Dicke model of 20 + 50 qubits

Qubits with Pauli matrices X, Y, Z form groups of N = 20 and 50, and Σₛ sums over group s. They couple to an untruncated mode through q = a + a† and yₛ = ΣₛXᵢ/√Nₛ. In units of a's quantum,
H = a†a + 0.25Σ₁Zᵢ + 2Σ₂Zᵢ + 0.6qy₁ + 0.4qy₂.
Enclose the ground energy E over all spin sectors, and ⟨q²⟩.

Bounds are rounded outwards (lower ones down, upper ones up), and product states' energies are rounded up. Gaps come from the printed numbers.

With |A|² = A†A, a†a = |a − a†|²/4 + q²/4 − 1/2, so the commuting coordinates x = (q, y₁, y₂) have the potential xᵀKx/4, with K = [1, 1.2, 0.8; 1.2, 0, 0; 0.8, 0, 0]. The qubits' splittings are Δ = 0.5, 4. If each group were an oscillator (Holstein–Primakoff), the squared frequencies would be the eigenvalues of diag(1, 0.5, 4)(K + diag(0, 0.5, 4)), so z³ − 17.25z² + 16.97z + 8.16 = 0 and z ≈ −0.352, 1.43, 16.2. A negative root means that ⟨X⟩ = 0 is unstable at large N, so there is no estimate. A product state with ⟨X⟩ = 0.956, 0.17, and each mode in its best Gaussian state, gives E ≤ −109.2896. Ritz's method on 7936 permutation-symmetric states about it gives E ≤ −109.3354, a gain of C ≈ 0.0458.

From below, subtract |A|²/4 for one operator A on each mode and each qubit, as if the ground state were a Gaussian in x.
For a: A = (a − a†) + 0.932q + 1.281y₁ + 0.164y₂. Its commutator leaves (0.932 − 1)/2 = −0.034.
For a qubit of group 1: A = −icY + 1.309(X − y₁/√20) + (0.162q + 0.239y₁ − 0.006y₂)/√20. Its own X has the weight 1.309 + (0.239 − 1.309)/20 = 1.2555, so c = 0.5/1.2555 ≈ 0.39825 makes the commutator supply 0.25Z. In the sum over the group, Σ(X − y/√N)² = N − y² and its cross terms cancel, so the group costs 20(c² + 1.309²)/4 ≤ 9.3605.
For a qubit of group 2: A = −icY + 2.015(X − y₂/√50) + (0.322q − 0.104y₁ + 2.007y₂)/√50. Its own X has the weight 2.015 + (2.007 − 2.015)/50 = 2.01484, so c = 4/2.01484 ≈ 1.985269, and the cost is 50(c² + 2.015²)/4 ≤ 100.019.
Let W's rows be the linear forms in x that end each A. What is left of K is
K + diag(0, 1.309², 2.015²) − WᵀW = [0.001448, 0.000878, 0.00187; 0.000878, 0.004583, 0.000078; 0.00187, 0.000078, 0.005244].
That is positive semidefinite, with the nonzero pivots 0.0014, 0.0041, 0.0026, so E ≥ −0.034 − 9.3605 − 100.019 = −109.4135.

With more digits, and with parts of W left out:
restriction | lower bound | gap/C | time
no x in the mode's A (adiabatic) | −109.790 | 9.9 | 20 ms
W diagonal | −111.338 | 44 | 10 ms
no q in the qubits' A | −109.531 | 4.3 | 10 ms
no y in the mode's A | −109.783 | 9.8 | 20 ms
no restriction | −109.3938 | 1.3 | 20 ms

Re-optimized squares give H + 0.01q² ≥ −109.0334 and H − 0.01q² ≥ −109.7929. Subtracting E ≤ −109.3354 and dividing shows 30.2 ≤ ⟨q²⟩ ≤ 45.75 in the ground state, where a's vacuum has 1.

With one thing changed, and C taken afresh in each row:
change | product state's ⟨X⟩ | its energy | oscillator estimate | E | gap/C
mode–qubit couplings × 0.25 | 0, 0 | −105.0000000 | −105.0180611 | [−105.0180198, −105.0180106] | 5.1e-4
× 0.5 | 0, 0 | −105.00000 | −105.09606 | [−105.09341, −105.09255] | 0.0093
× 0.75 | 0.827, 0.077 | −105.854 | unstable | [−105.997, −105.916] | 1.3
× 1.5 | 0.995, 0.448 | −124.777 | unstable | [−124.876, −124.837] | 0.65
× 2 | 0.999, 0.732 | −158.642 | unstable | [−158.750, −158.689] | 1.3
each N × 4 | 0.956, 0.17 | −437.158 | unstable | [−437.260, −437.204] | 1.2
each N × 20 | 0.956, 0.17 | −2185.793 | unstable | [−2185.895, −2185.838] | 1.3